Can H₄³⁺ as a piece of the face-centred cubic lattice hold together at any size?

Nuclei 1–4, each of charge 1, are fixed at (0,1,0), (1,0,0), (1,1,1) and (2,2,1), in units of a/√2. An electron in ℝ³, at distances r₁, …, r₄ from them, has H = −½Δ − 1/r₁ − 1/r₂ − 1/r₃ − 1/r₄ in atomic units. Does its ground energy E(a), plus the nuclear repulsion, ever fall below hydrogen's −0.5? If the charges are multiplied by t, below which t* does some size fall under the scaled atom's −0.5t²?

Bounds are rounded outwards (lower ones down, upper ones up), with coefficients of −1/a² rounded up and sizes after "up to" rounded down. The gap comes from the printed bounds.

The point group Cs makes the sites within {1,2} equivalent. The repulsion is u/a with u = 4/1 + 2/1.73, which with exact distances is between 5.15 and 5.16. So H₄³⁺ can be bound only where B = a(−0.5 − E) exceeds u.

Large a. For any vector field F, ‖∇ψ + Fψ‖² ≥ 0 shows that E is above the least value of W = potential + ½div F − ½F². Take F radial, of size Z(1 − r²/(0.5a)²), within 0.5a of each nucleus Z, and zero elsewhere. There the other charges Z′, at distances xa, attract by at most Φ/a + Gr/a², with Φ = Σ Z′/x and G = Σ Z′/(x(x − 0.5)). So W ≥ −Z²/2 − Φ/a − Gr/a² + (Z²r²/2 − 2Zr)/(0.5a)². Minimizing over r leaves −Z²/2 − Φ/a − (2 + 0.25G/Z)²/(0.5a²). Outside, W is harmonic, and it jumps up on leaving a sphere, so it is no lower. With exact distances and Φ and G rounded up, E is above the least of these:
site 1: Φ = 2/1 + 1/1.73 ≈ 2.58 and G = 2/(1×0.5) + 1/(1.73×1.23) ≈ 4.47, giving −0.5 − 2.58/a − 19.5/a²;
site 3: Φ = 3/1 ≈ 3 and G = 3/(1×0.5) ≈ 6, giving −0.5 − 3/a − 24.5/a²;
site 4: Φ = 1/1 + 2/1.73 ≈ 2.16 and G = 1/(1×0.5) + 2/(1.73×1.23) ≈ 2.94, giving −0.5 − 2.16/a − 15/a².

Small a. E rises with a (Lieb–Simon) from the united atom's −8, so B ≤ u up to a = 5.15/7.5 ≥ 0.68. Birman–Schwinger floors carry that on. They keep 8 shells of Sturmians a site, and overstate the attraction by giving all later shells the next one's strength, 1/9:
E(0.68) ≥ −4.1 covers a ≤ 5.15/3.6, so up to 1.4.
E(1.4) ≥ −2.68 covers a ≤ 5.15/2.18, so up to 2.3.
E(2.3) ≥ −1.92 covers a ≤ 5.15/1.42, so up to 3.6.
E(3.6) ≥ −1.41 covers a ≤ 5.15/0.91, so up to 5.6.
E(5.6) ≥ −1.08 covers a ≤ 5.15/0.58, so up to 8.8.
E(8.8) ≥ −0.922 covers a ≤ 5.15/0.422, so up to 12.
From 12 on, the large-a formula gives B ≤ 5.1 ≤ 5.15. So no size of this H₄³⁺ is bound. With 1, 2, 3, 4 and 6 shells the steps only get to 1.8, 3.3, 4.9, 6.5 and 9.7. It takes 6 steps with 8 shells (1.2 s) and 6 steps with 11 shells (8.2 s).

Charges times t, at size a/t, have t² times the energy and t³ times the repulsion, so t* = sup B/u. (Below it the cluster beats one atom and bare nuclei, though it may still break up in other ways.) The floors below use 11 shells, or where starred Neumann bracketing with a sphere around each nucleus. Between rows E rises, and a²E lies above its chord, being a minimum of functions linear in a. That gives a ceiling on B throughout the stretch from the row before. The last column, from Gaussians, is uncertified.
a | E ≥ | B ≤ | B ≤, throughout | B ≈
0.5 | −4.766 | 2.14 | 2.39 | 2.13
1 | −3.301 | 2.81 | 2.81 | 2.80
1.5 | −2.557 | 3.09 | 3.09 | 3.08
2 | −2.106 | 3.22 | 3.22 | 3.21
2.5 | −1.803 | 3.26 | 3.26 | 3.25
3 | −1.586 | 3.26 | 3.27 | 3.25
4 | −1.300 | 3.20 | 3.27 | 3.18
5 | −1.128 | 3.14 | 3.21 | 3.09
6 | −1.021 | 3.13 | 3.16 | 3.04
8 | −0.9023 | 3.22 | 3.26 | 3.01
10 | −0.8420 | 3.42 | 3.43 | 3.00
12 | −0.8093 | 3.72 | 3.72 | 3.00
15 | −0.7873 | 4.31 | 4.31 | 3.00
20 | −0.7071* | 4.15 | 4.41 | 3.00
Beyond 20, the large-a formula gives B ≤ 4.23. At a = 2.5 a Sturmian trial function has E ≤ −1.796, so B reaches 3.24. The ceiling 4.41 comes from 15 ≤ a ≤ 20, where B is really about 3.00, so most of the slack there is in the floors. So 3.24/5.16 ≤ t* ≤ 4.41/5.15, or t* is in [0.627, 0.857], a gap of 37% of the lower end.